Relaxation rate of a facilitated spin chain with additive rates

In equilibrium the sites of an infinite chain independently hold 0 or 1, with probabilities 2/3 and 1/3. Site i is redrawn at a rate equal to the number of the sets {i + 2, i + 3}, {i − 1, i + 1, i + 2} and {i − 1, i + 1, i + 3} that hold only 1's. Bound the generator's gap Δ.

All bounds are rounded outwards (lower ones down, upper ones up). The percentage after “at least” comes from the printed bounds, and is rounded down.

Minus the generator is H = Σhᵢ, where hᵢ = g(1 − average over site i), and the rate g depends on the context, which is written with a dot for that site. A site with 111 on its right is always mobile, so that string can spread to free any site, and only constants are invariant.

On 2 free sites (in parentheses) between fixed ones, the nonzero blocks of H are
0(00,01)011 (and 4 more with this spectrum): [[1,−1], [−2,2]]/3, eigenvalues 0, 1
0(00,01,10,11)110 (and 1 more with this spectrum): [[1,0,−1,0], [0,1,0,−1], [−2,0,3,−1], [0,−2,−2,4]]/3, characteristic polynomial x(x − 1)(3x² − 6x + 1), eigenvalues 0, (3 − √6)/3, 1, (3 + √6)/3
0(00,01,10,11)111: [[2,−1,−1,0], [−2,3,0,−1], [−2,0,5,−3], [0,−2,−6,8]]/3, characteristic polynomial x(x − 1)(3x² − 15x + 14), eigenvalues 0, 1, (15 − √57)/6, (15 + √57)/6
1(00,01,10,11)110: [[1,0,−1,0], [0,3,0,−3], [−2,0,3,−1], [0,−6,−2,8]]/3, characteristic polynomial x(9x³ − 45x² + 49x − 9), eigenvalues 0, 0.230, 1.23, 3.54
1(00,01,10,11)111: [[2,−1,−1,0], [−2,5,0,−3], [−2,0,5,−3], [0,−6,−6,12]]/3, characteristic polynomial x(3x − 5)(3x² − 19x + 18), eigenvalues 0, (19 − √145)/6, 5/3, (19 + √145)/6
1(01,10,11)101: [[1,0,−1], [0,1,−1], [−2,−2,4]]/3, eigenvalues 0, 1/3, 5/3

On 3 free sites, the slowest blocks of H are
0(000,001,010,011,100,101,110,111)110: [[1,0,−1,0,0,0,0,0], [0,2,0,−1,0,−1,0,0], [−2,0,3,−1,0,0,0,0], [0,−2,−2,5,0,0,0,−1], [0,0,0,0,1,0,−1,0], [0,−2,0,0,0,5,0,−3], [0,0,0,0,−2,0,3,−1], [0,0,0,−2,0,−6,−2,10]]/3, characteristic polynomial x(x − 1)(243x⁶ − 2187x⁵ + 6750x⁴ − 9036x³ + 5133x² − 929x + 42), eigenvalues 0, 0.0676, 0.203, 1, 1.07, …
0(001,010,011,101,110,111)101 (and 1 more with this spectrum): [[1,0,0,−1,0,0], [0,1,−1,0,0,0], [0,−2,3,0,0,−1], [−2,0,0,3,0,−1], [0,0,0,0,1,−1], [0,0,−2,−2,−2,6]]/3, characteristic polynomial x(x − 1)(9x² − 12x + 1)(9x² − 24x + 5), eigenvalues 0, (2 − √3)/3, (4 − √11)/3, 1, (2 + √3)/3, …
1(001,010,011,101,110,111)101: [[1,0,0,−1,0,0], [0,2,−1,0,−1,0], [0,−2,5,0,0,−3], [−2,0,0,3,0,−1], [0,−2,0,0,3,−1], [0,0,−6,−2,−2,10]]/3, characteristic polynomial x(x − 1)(81x⁴ − 567x³ + 1107x² − 711x + 70), eigenvalues 0, 0.119, 1, 1.22, 1.39, …

Upper bounds. A test function Σₓe^(ikx)uₓ gives Δ ≤ f/S, its Dirichlet form over its variance, per site. Below, [w] is 1 where the string w occurs and 0 elsewhere. For u = [000000] at k = 0, f sums probability × rate × |change|² over one direction of each move that contributes: 00000(1→0)011 64/19683 × 2/3 × 4; 00000(1→0)111 32/19683 × 2/3 × 1; 10000(1→0)011 32/19683 × 2/3 × 1. S is the Fourier sum of the covariances at all distances, and both come from unrounded values. The best few distinct bounds from each length of string, with k the best multiple of π/2 or π/3 for each u:
u | mean | covariance at distance 0, 1, … | k | S | f | Δ ≤
[0] | 2/3 | 2/9 | 0 | 2/9 | 10/243 | 5/27
[00] | 4/9 | 20/81, 8/81 | 0 | 4/9 | 40/729 | 10/81
[01] | 2/9 | 14/81, −4/81 | π | 22/81 | 38/729 | 19/99
[000] | 8/27 | 152/729, 80/729, 32/729 | 0 | 376/729 | 80/2187 | 10/141
[100] | 4/27 | 92/729, −16/729, −16/729 | π/2 | 124/729 | 8/729 | 2/31
[0000] | 16/81 | 1040/6561, 608/6561, 320/6561, 128/6561 | 0 | 3152/6561 | 160/6561 | 10/197
[00000] | 32/243 | 0.114, 0.0704, 0.0412, 0.0217, … | 0 | 7840/19683 | 320/19683 | 2/49
[000000] | 64/729 | 0.0801, 0.0508, 0.0313, 0.0183, … | 0 | 163648/531441 | 640/59049 | 90/2557
Optimizing u on 2, 3, 7, 9 sites (2, 4, 64, 256 parameters, 0.4 s) gives Δ ≤ 0.122, 0.0502, 0.0122, 0.00812 at k = 0.

Lower bounds. Let εₘ be the least nonzero level of m consecutive terms with the worst fixed boundary. Terms more than 3 apart commute, so their products are ≥ 0, and ‖h‖ ≤ 3. Squaring the block and adding its translates, as Knabe did, then gives Δ ≥ (mεₘ − 3² × 3)/(m − 3), which no length below makes positive. More flexibly, a semidefinite program makes Σᵢⱼhᵢhⱼ/(m − |i − j|) − γΣhᵢ/m + Y⊗1 − 1⊗Y ≥ 0 on the block, where Y acts on the excited states of m − 1 terms, within each class of strings that they connect. Over all translates Y cancels and only distant products are missing, so H² ≥ γH and Δ ≥ γ.
m | largest matrix | εₘ ≥ | that boundary | unknowns in Y | γ | seconds
4 | 16 | 0.0280 | 0…011 | 185 | fails (≈ −0.89) | 0.1
5 | 32 | 0.0226 | 0…011 | 867 | fails (≈ −0.55) | 0.5
6 | 64 | 0.0220 | 0…011 | 3662 | fails (≈ −0.31) | 11
7 | 128 | 0.0167 | 0…110 | – | not run | 0.1
8 | 256 | 0.0130 | 0…110 | – | not run | 0.3

So Δ ≤ 0.00812, and none of these lower bounds is positive. The level ε₈ exceeds Δ by at least 60%.